Casimir inequalities for a spin-½ Heisenberg branched chain with four sites and two pendant spins per cell

Each cell n ∈ ℤ has spins aₙ, bₙ, cₙ and dₙ of length ½ (ħ = 1), and

H = Σₙ [2 (aₙ·bₙ + bₙ·bₙ₊₁ + cₙ·dₙ) + bₙ·cₙ].

Bound the ground-state energy per cell, e, in exact rationals by adding angular momenta.

Bounds and percentage ranges are rounded outwards (lower ends down, upper ends up). The gap and percentages come from the printed bounds.

Averaged over n, let x = ⟨aₙ·bₙ⟩, y = ⟨bₙ·cₙ⟩, z = ⟨bₙ·bₙ₊₁⟩ and u = ⟨cₙ·dₙ⟩, so that e = 2x + y + 2z + 2u. A block here is two groups of spins, with one coupling inside each and one between them. The pairs in a group of total length A add up to [A(A + 1) − Σs(s + 1)]/2, and groups of lengths A ≥ B have a scalar product in [−B(A + 1), AB]. A block's lowest level is a linear inequality on the means, and a linear program combines these.

Single bonds give x ≥ −3/4, y ≥ −3/4, z ≥ −3/4 and u ≥ −3/4, so e ≥ −3/2 − 3/4 − 3/2 − 3/2 = −21/4 = −5.25.

Blocks of three spins:
- b₂·(b₁ + a₂) ≥ −½×(1 + 1), so x + z ≥ −1 (the last optimum had −3/2).
- c₁·(b₁ + d₁) ≥ −½×(1 + 1), so y + u ≥ −1 (was −3/2).
Then e = 2(x + z) + (y + u) + u ≥ −2 − 1 − 3/4 = −15/4 = −3.75. An optimal point is x = −1/2, y = −1/4, z = −1/2, u = −3/4. Such blocks of four, five or six gain nothing in x, y, z and u alone.

All two-group blocks of up to six among nine consecutive spins (ordered a₁, b₁, c₁, d₁, a₂, …), with 26 unknowns, stay at −15/4.

From above, take products of blocks in which two groups at full length are coupled to their least total spin. The projection theorem gives the moments, and a bond between blocks has their product. Periods of 1 and 2 cells were searched.
- Single spins, repeated every two cells: point a₁, c₁, b₂, d₂ up and b₁, d₁, a₂, c₂ down. Then x = −1/4, y = −1/4, z = −1/4 and u = −1/4, so e ≤ −7/4 = −1.75.
- Pairs, repeated every cell: couple a₁ with b₁ to a singlet, so that ⟨a₁·b₁⟩ = −3/4; likewise c₁ with d₁. Then x = −3/4, y = 0, z = 0 and u = −3/4, so e ≤ −3.
- Up to five spins: nothing lower was found.

Numerically, locally translation-invariant density matrices on 11 spins certify e ≥ −3.314 (0.8 s for the best cluster tried), and a matrix-product state of bond dimension 32 certifies e ≤ −3.266 (1 s). The gap between the rational bounds −15/4 and −3 is 0.750, about 23% of |e| ≈ 3.266. By the numerical bounds, the rational lower bound's own error is 58 to 65% of that gap.

The matrix-product state has x = −0.6290, y = −0.1005, z = −0.2175 and u = −0.7367 (uncertified). Its excess over −15/4 is the sum of each inequality's slack times its multiplier:

inequality | slack | multiplier | product
x + z ≥ −1 | 0.1535 | 2 | 0.3070
y + u ≥ −1 | 0.1628 | 1 | 0.1628
u ≥ −3/4 | 0.0133 | 1 | 0.0133

These products, from the rounded means, add up to 0.4831.

With coupling J on the x, z and u bonds, e = Jx + y + Jz + Ju. Other blocks then matter too:
- b₁·(a₁ + c₁) ≥ −½×(1 + 1), so x + y ≥ −1.
- b₁·(c₁ + b₂) ≥ −½×(1 + 1), so y + z ≥ −1.
- b₁·(a₁ + c₁ + b₂) ≥ −½×(3/2 + 1), so x + y + z ≥ −5/4.

J | optimal x, y, z, u | e ≥
0 to 1/2 | −1/4, −3/4, −1/4, −1/4 | −3/4 − (3/4)J
1/2 to 4 | −3/4, −1/4, −1/4, −3/4 | −1/4 − (7/4)J